Two-electron density-matrix bounds for ZnAl at 4.6 Å, (5e, 8o)

The bond is stretched from 2.68 to 4.6 Å. H is the Coulomb Hamiltonian of 5 electrons in the 8 natural orbitals of a ²B₁ CASSCF/cc-pVDZ solution, with 19 inner orbitals (10 a₁, 1 a₂, 4 b₁, 4 b₂) kept full. This finite model is defined by its integrals in double precision, and its lower bounds say nothing about the continuum.

Orbitals (C2v labels; main atomic weights):
1 (a₁): Al 3sσ
2 (a₁): Zn 4sσ
3 (b₁): Al 3pπ
4 (a₁): σ; Al 3p 68%, Zn 4p 23%
5 (b₂): Al 3pπ
6 (b₂), 7 (b₁): Zn 4pπ
8 (a₁): σ*; Zn 4p 72%, Al 3p 22%

The determinant Φ with occupations |22100000⟩ and unpaired spins up lies at −2019.7159 hartree. E is H's lowest doublet eigenvalue, in millihartree (mEh) from there, and −E will be called the correlation energy. How closely does each positivity condition bound E, and what does it forbid?

Energy bounds are rounded outwards (lower ones down, upper ones up). The gaps and percentages that follow come from the printed numbers, and are rounded down where marked ≥.

⟨H⟩ is linear in the one- and two-electron density matrices (the moments), so its minimum under conditions that every state obeys is a lower bound, here certified in interval arithmetic. The minimizing moments are called the optimum. With annihilators a, occupations n = a†a and their total N, ⟨B†B⟩ ≥ 0 for any linear combination B of monomials aa (D), a†a† (Q) or a†a (G). For aaa (T1) or a†aa (T2), the three-electron terms cancel in ⟨B†B + BB†⟩ ≥ 0. With S_z = S = 1/2, the sum rules are ⟨X(N↑ − 3)⟩ = ⟨X(N↓ − 2)⟩ = ⟨XS₊⟩ = 0 for X = 1 or a†a. They fix 3 ↑↑, 6 ↑↓ and 1 ↓↓ electron pairs, and 10, 30 and 15 hole pairs. The 876 distinct moments fill blocks of these sizes.
operators | A₁ | A₂ | B₁ | B₂
D, Q, ΔS_z = 0 | 24 | 8 | 16 | 16
D, Q, ΔS_z = ±1 | 8 | 4 | 8 | 8
G, ΔS_z = 0 | 48 | 16 | 32 | 32
G, ΔS_z = ±1 | 24 | 8 | 16 | 16
T1, ΔS_z = ±1/2 | 64 | 48 | 56 | 56
T1, ΔS_z = ±3/2 | 12 | 16 | 14 | 14
T2, ΔS_z = ±1/2 | 224 | 144 | 184 | 184
T2, ΔS_z = ±3/2 | 64 | 48 | 56 | 56

H couples Φ by V = 78 mEh to a function with occupations |02102000⟩ that lies Δ = 495 above it, so those two alone reach about Δ/2 − √(V² + Δ²/4) = −12. Full CI (252 ²B₁ functions) gives a state Ψ with the leading weights |22100000⟩ 0.895, |02102000⟩ 0.019, |20100020⟩ 0.019, |20100200⟩ 0.018, |02120000⟩ 0.0092, |20110001⟩ 0.0088 and occupations 1.912, 1.878, 1.000, 0.046, 0.044, 0.040, 0.040, 0.039. Ψ proves E ≤ −56.5670 and is numerically exact, so a lower bound's gap to that is its own slack. Among cheaper upper bounds, CISD (60 functions) gives −53.8, CISDT (154 functions) gives −54.0 and CISDTQ (233 functions) gives −56.5670, with excitations counted by orbital occupations.

In the ladder, Pauli caps each spin orbital at one electron. An eigenvalue is the least value of a condition's mean square over B with coefficients of norm 1, and the last column has those below −10⁻⁵ of the next two conditions, at each optimum.
conditions | E ≥ | gap | gap over −E | seconds | eigenvalues
D | −892 | 835.433 | 1477% | 0.3 | Q −1.5, G −3.8
D+Pauli | −694 | 637.433 | 1127% | 0.3 | Q −0.99, G −2.7
DQ | −314 | 257.433 | 455% | 0.3 | G −1.1, T1 −0.31
DG | −59.39 | 2.823 | 5.0% | 0.4 | Q −0.015, T1 −0.028
DQG | −57.762 | 1.195 | 2.1% | 0.5 | T1 −0.016, T2 −0.024
DQG+T1 | −57.166 | 0.599 | 1.1% | 0.9 | T2 −0.013
DQG+T2 | −56.5748 | 0.0078 | 0.014% | 6.4 | –
DQG+T1+T2 | −56.5748 | 0.0078 | 0.014% | 7.2 | –

D alone lets orbital 2 [Zn 4sσ] hold 2.48 electrons, and Pauli closes 24% of the D gap.

The D+Pauli optimum violates Q, for example on orbital 2 [Zn 4sσ]. For B = a†₂↑a†₂↓, B†B = (1−n₂↑)(1−n₂↓) = 1 − n₂↑ − n₂↓ + n₂↑n₂↓ has the mean 0.060 in Ψ, but −0.932 in that optimum. In all, Q closes 60% of the D+Pauli gap. Imposing this inequality alone gives E ≥ −522, or 45% of the gain from Q.

The DQ optimum violates G, for example on orbitals 1 [Al 3sσ] and 2 [Zn 4sσ]. For B = a†₁↑a₂↑, B†B = (1−n₁↑)n₂↑ = n₂↑ − n₁↑n₂↑ has the mean 0.039 in Ψ, but −0.708 in that optimum. In all, G closes 99.5% of the DQ gap. Imposing this inequality alone gives E ≥ −310, or 1.6% of the gain from G. All of G on these 2 orbitals gives E ≥ −304, or 3.9% of that gain.

The DG optimum violates Q, for example on orbitals 1 [Al 3sσ], 4 [σ], 5 [Al 3pπ] and 8 [σ*]. Take B₁ = a†₄↓a†₈↑, B₂ = a†₄↑a†₄↓, B₃ = a†₅↑a†₅↓ and B₄ = a†₁↑a†₁↓.
rounded mean of | Ψ | DG
B₁†B₁ = (1−n₄↓)(1−n₈↑) = 1 − n₄↓ − n₈↑ + n₄↓n₈↑ | 0.9666 | 0.9597
B₂†B₂ = (1−n₄↑)(1−n₄↓) = 1 − n₄↑ − n₄↓ + n₄↑n₄↓ | 0.9665 | 0.9590
B₃†B₃ = (1−n₅↑)(1−n₅↓) = 1 − n₅↑ − n₅↓ + n₅↑n₅↓ | 0.9771 | 0.9542
B₄†B₄ = (1−n₁↑)(1−n₁↓) = 1 − n₁↑ − n₁↓ + n₁↑n₁↓ | 0.0402 | 0.0350
B₁†B₂ = (1 − n₄↓)a†₄↑a₈↑ | −0.0014 | −0.0004
B₁†B₃ = a₈↑a₄↓a†₅↑a†₅↓ = a†₅↑a†₅↓a₈↑a₄↓ | −0.0088 | −0.0123
B₁†B₄ = a₈↑a₄↓a†₁↑a†₁↓ = a†₁↑a†₁↓a₈↑a₄↓ | 0.0596 | 0.0624
B₂†B₃ = a₄↓a₄↑a†₅↑a†₅↓ = a†₅↑a†₅↓a₄↓a₄↑ | 0.0145 | 0.0135
B₂†B₄ = a₄↓a₄↑a†₁↑a†₁↓ = a†₁↑a†₁↓a₄↓a₄↑ | −0.0962 | −0.1037
B₃†B₄ = a₅↓a₅↑a†₁↑a†₁↓ = a†₁↑a†₁↓a₅↓a₅↑ | −0.1402 | −0.1539
For B = B₁ − B₂ − 2B₃ − 11B₄, the last column gives ⟨B†B⟩ = 0.9597 + 0.9590 + 4×0.9542 + 121×0.0350 + 2×0.0004 + 4×0.0123 − 22×0.0624 + 4×0.0135 − 22×0.1037 − 44×0.1539 = −0.3513, against 1.2053 in Ψ. In all, Q closes 58% of the DG gap. Imposing this 4×4 block alone gives E ≥ −59.25, or 8.6% of the gain from Q. All of Q on these 4 orbitals gives E ≥ −58.420, or 60% of that gain.

The DQG optimum violates T1, for example on orbitals 1 [Al 3sσ], 4 [σ], 5 [Al 3pπ] and 8 [σ*]. Take B₁ = a₈↑a₅↓a₁↑ and B₂ = a₅↓a₄↑a₁↑ (braces are anticommutators).
rounded mean of | Ψ | DQG
{B₁†, B₁} = n₁↑n₅↓n₈↑ + (1−n₁↑)(1−n₅↓)(1−n₈↑) = 1 − n₁↑ − n₅↓ − n₈↑ + n₁↑n₅↓ + n₁↑n₈↑ + n₅↓n₈↑ | 0.0146 | 0.0128
{B₂†, B₂} = n₁↑n₄↑n₅↓ + (1−n₁↑)(1−n₄↑)(1−n₅↓) | 0.0062 | 0.0033
{B₁†, B₂} = −[n₁↑n₅↓ − (1−n₁↑)(1−n₅↓)]a†₈↑a₄↑ = (1 − n₁↑ − n₅↓)a†₈↑a₄↑ | 0.0087 | 0.0079
In the last column the cross term's size exceeds the Cauchy–Schwarz limit √(0.0128×0.0033) = 0.0065. For B = B₁ − 2B₂, ⟨B†B + BB†⟩ = 0.0128 + 4×0.0033 − 4×0.0079 = −0.0056, against 0.0046 in Ψ. In all, T1 closes 50% of the DQG gap. Imposing this 2×2 block alone gives E ≥ −57.755, or 1.2% of the gain from T1. All of T1 on these 4 orbitals gives E ≥ −57.694, or 11% of that gain.

The DQG optimum violates T2, for example on orbitals 2 [Zn 4sσ], 3 [Al 3pπ] and 7 [Zn 4pπ]. Take B₁ = a†₇↓a₃↑a₂↑ and B₂ = a†₂↓a₇↑a₃↑.
rounded mean of | Ψ | DQG
{B₁†, B₁} = n₂↑n₃↑(1−n₇↓) + (1−n₂↑)(1−n₃↑)n₇↓ = n₇↓ + n₂↑n₃↑ − n₂↑n₇↓ − n₃↑n₇↓ | 0.935 | 0.943
{B₂†, B₂} = (1−n₂↓)n₃↑n₇↑ + n₂↓(1−n₃↑)(1−n₇↑) | 0.023 | 0.014
{B₁†, B₂} = [n₃↑ + (1−n₃↑)]a†₂↑a†₂↓a₇↓a₇↑ = a†₂↑a†₂↓a₇↓a₇↑ | −0.136 | −0.136
In the last column the cross term's size exceeds the Cauchy–Schwarz limit √(0.943×0.014) = 0.115. For B = B₁ + 6B₂, ⟨B†B + BB†⟩ = 0.943 + 36×0.014 − 12×0.136 = −0.185, against 0.131 in Ψ. In all, T2 closes 99.3% of the DQG gap. Imposing this 2×2 block alone gives E ≥ −57.747, or 1.3% of the gain from T2. All of T2 on these 3 orbitals gives E ≥ −57.725, or 3.1% of that gain.

The DQG+T1 optimum violates T2, for example on orbitals 1 [Al 3sσ] and 7 [Zn 4pπ]. For B = a†₇↓a₇↑a₁↓, {B†, B} = n₁↓n₇↑(1−n₇↓) + (1−n₁↓)(1−n₇↑)n₇↓ = n₇↓ + n₁↓n₇↑ − n₁↓n₇↓ − n₇↑n₇↓ has the mean 0.0001 in Ψ, but −0.0016 in that optimum. In all, T2 closes 99% of the DQG+T1 gap. Imposing this inequality alone gains next to nothing. All of T2 on these 2 orbitals gains next to nothing.

The optima's moments, here and above, are uncertified. In this selection, n with no arrow counts both spins, and S is an orbital's spin.
rounded mean of | Ψ | DQG+T1+T2 | DQG+T1 | DQG | DQ
n₁ | 1.912 | 1.912 | 1.911 | 1.908 | 1.471
n₂ | 1.878 | 1.878 | 1.877 | 1.877 | 1.225
n₃ | 1.000 | 1.000 | 0.995 | 0.986 | 0.353
n₄ | 0.046 | 0.046 | 0.049 | 0.052 | 0.397
n₅ | 0.044 | 0.044 | 0.046 | 0.052 | 0.422
n₆ | 0.040 | 0.040 | 0.042 | 0.042 | 0.403
n₇ | 0.040 | 0.040 | 0.041 | 0.042 | 0.356
n₈ | 0.039 | 0.039 | 0.040 | 0.041 | 0.372
a†₅↑a†₅↓a₁↓a₁↑ | −0.140 | −0.140 | −0.141 | −0.145 | −0.114
a†₇↑a†₇↓a₂↓a₂↑ | −0.136 | −0.136 | −0.136 | −0.136 | −0.051
a†₆↑a†₆↓a₂↓a₂↑ | −0.134 | −0.134 | −0.135 | −0.134 | −0.065
S₄·S₈ | −0.013 | −0.013 | −0.011 | −0.010 | 0.164

So −56.5748 ≤ E ≤ −56.5670. CISD provably holds at least 53.8/57.762 ≥ 93.1% of the correlation energy by DQG, and 53.8/56.5748 ≥ 95.0% by DQG+T1+T2.